Entropy of a four-colour vertex model on the square lattice

Each edge of the infinite square lattice has one of the colours a, b, c, d. Counting the distinct colours on its four edges, a vertex has Boltzmann weight 1 with one colour, three colours or four colours; and is otherwise forbidden. Bound κ = lim Z^(1/N), where Z sums these weights on a rectangle of N vertices, with the outgoing edges free. The entropy per vertex is ln κ.

Bounds are rounded outwards (lower ones down, upper ones up). Gaps and percentages come from the printed numbers.

Let λₙ and μₙ be the growth factors of Z per row on an open strip and on a cylinder, with rows of n vertices. Building Z column by column instead uses a matrix S that is symmetric, because the weights are mirror symmetric. Rayleigh's principle for S, with half of a strip as trial vector, gives κ^(n−m) ≥ λₙ/λₘ for even m < n, and tr Sⁿ gives κⁿ ≤ μₙ for even n (Calkin–Wilf).

Each growth factor is the top eigenvalue of a transfer matrix T, in which a row stands for the n edges that lead to the next. Rows equivalent under spatial symmetry or any permutation of the states form one class. Entry (i, j) sums the weights of all rows of class j that can follow one of class i. Rows that are forbidden, or that nothing can follow, are left out.

With no vertices a row is one free edge, so λ₀ = 4.
Strip of 1, on a alone: λ₁ = 43.
Strip of 2, on aa, ab: T = [133 348; 116 340], so λ₂ = (473 + 13√1209)/2 ≈ 462.51.
Cylinder of 2, joined both ways round, on aa, ab: T = [43 90; 30 86], so μ₂ = (129 + √12649)/2 ≈ 120.73.
Strip of 3, on aaa, aab, aba, abc: T = [409 2124 972 1872; 354 2010 888 1850; 324 1776 918 1784; 312 1850 892 1798] maps (19, 18, 17, 17) to (94351, 89452, 84058, 84958), so 84058/17 ≤ λ₃ ≤ 84958/17. Numerically, λ₃ ≈ 4974.8.
Cylinder of 3, on aaa, aab, abc: T = [103 792 486; 88 702 452; 81 678 445] maps (39, 35, 34) to (48261, 43370, 42019), so 42019/34 ≤ μ₃ ≤ 43370/35. Numerically, μ₃ ≈ 1237.8.
Cylinder of 4, on aaaa, aaab, aabb, aabc, abab, abac, abcd: T = [355 3288 1656 5760 678 2616 1296; 274 2808 1408 5264 592 2412 1232; 276 2816 1504 5432 544 2332 1232; 240 2632 1358 5125 567 2326 1196; 226 2368 1088 4536 594 2356 1160; 218 2412 1166 4652 589 2347 1164; 216 2464 1232 4784 580 2328 1164] maps (55, 49, 50, 47, 43, 44, 45) to (736735, 657494, 665108, 631488, 577460, 588097, 598816), so 665108/50 ≤ μ₄ ≤ 631488/47. Numerically, μ₄ ≈ 13394.

Each eigenvalue lies between a Rayleigh quotient and the largest ratio (Tv)ᵢ/vᵢ of a positive vector (Collatz–Wielandt), and what follows uses those enclosures unrounded, or the exact values. The table takes the best m, and gives the least gap so far in ln κ over the entropy, Δ ≈ 2.38 per vertex. The time at n = 5 includes finding μ₅.
n | m | κ ≥ | κ ≤ | gap/Δ | time
1 | 0 | 10.7500 | – | – | <0.01 s
2 | 0 | 10.7530 | 10.9879 | 0.91% | <0.01 s
3 | 2 | 10.7561 | – | 0.90% | <0.01 s
4 | 2 | 10.7561 | 10.7580 | 0.0074% | 0.02 s
5 | 4 | 10.7561 | – | 0.0074% | 0.06 s
6 | 4 | 10.756173 | 10.756195 | 8.6×10⁻⁵% | 0.2 s
7 | 6 | 10.756173 | – | 8.6×10⁻⁵% | 0.3 s
8 | 6 | 10.75617392 | 10.75617420 | 1.1×10⁻⁶% | 6 s
9 | 8 | 10.75617392 | – | 1.1×10⁻⁶% | 5 s

Parity matters here: μ₃^(1/3) = 10.737 is below κ.

Altogether 10.75617392 ≤ κ ≤ 10.75617420, so 2.375479907 ≤ ln κ ≤ 2.375479934. Averaging each vertex weight independently, like Pauling, gives κ ≈ 16 × 172/256 = 10.750, whose logarithm lies 0.024% of Δ below the lower bound.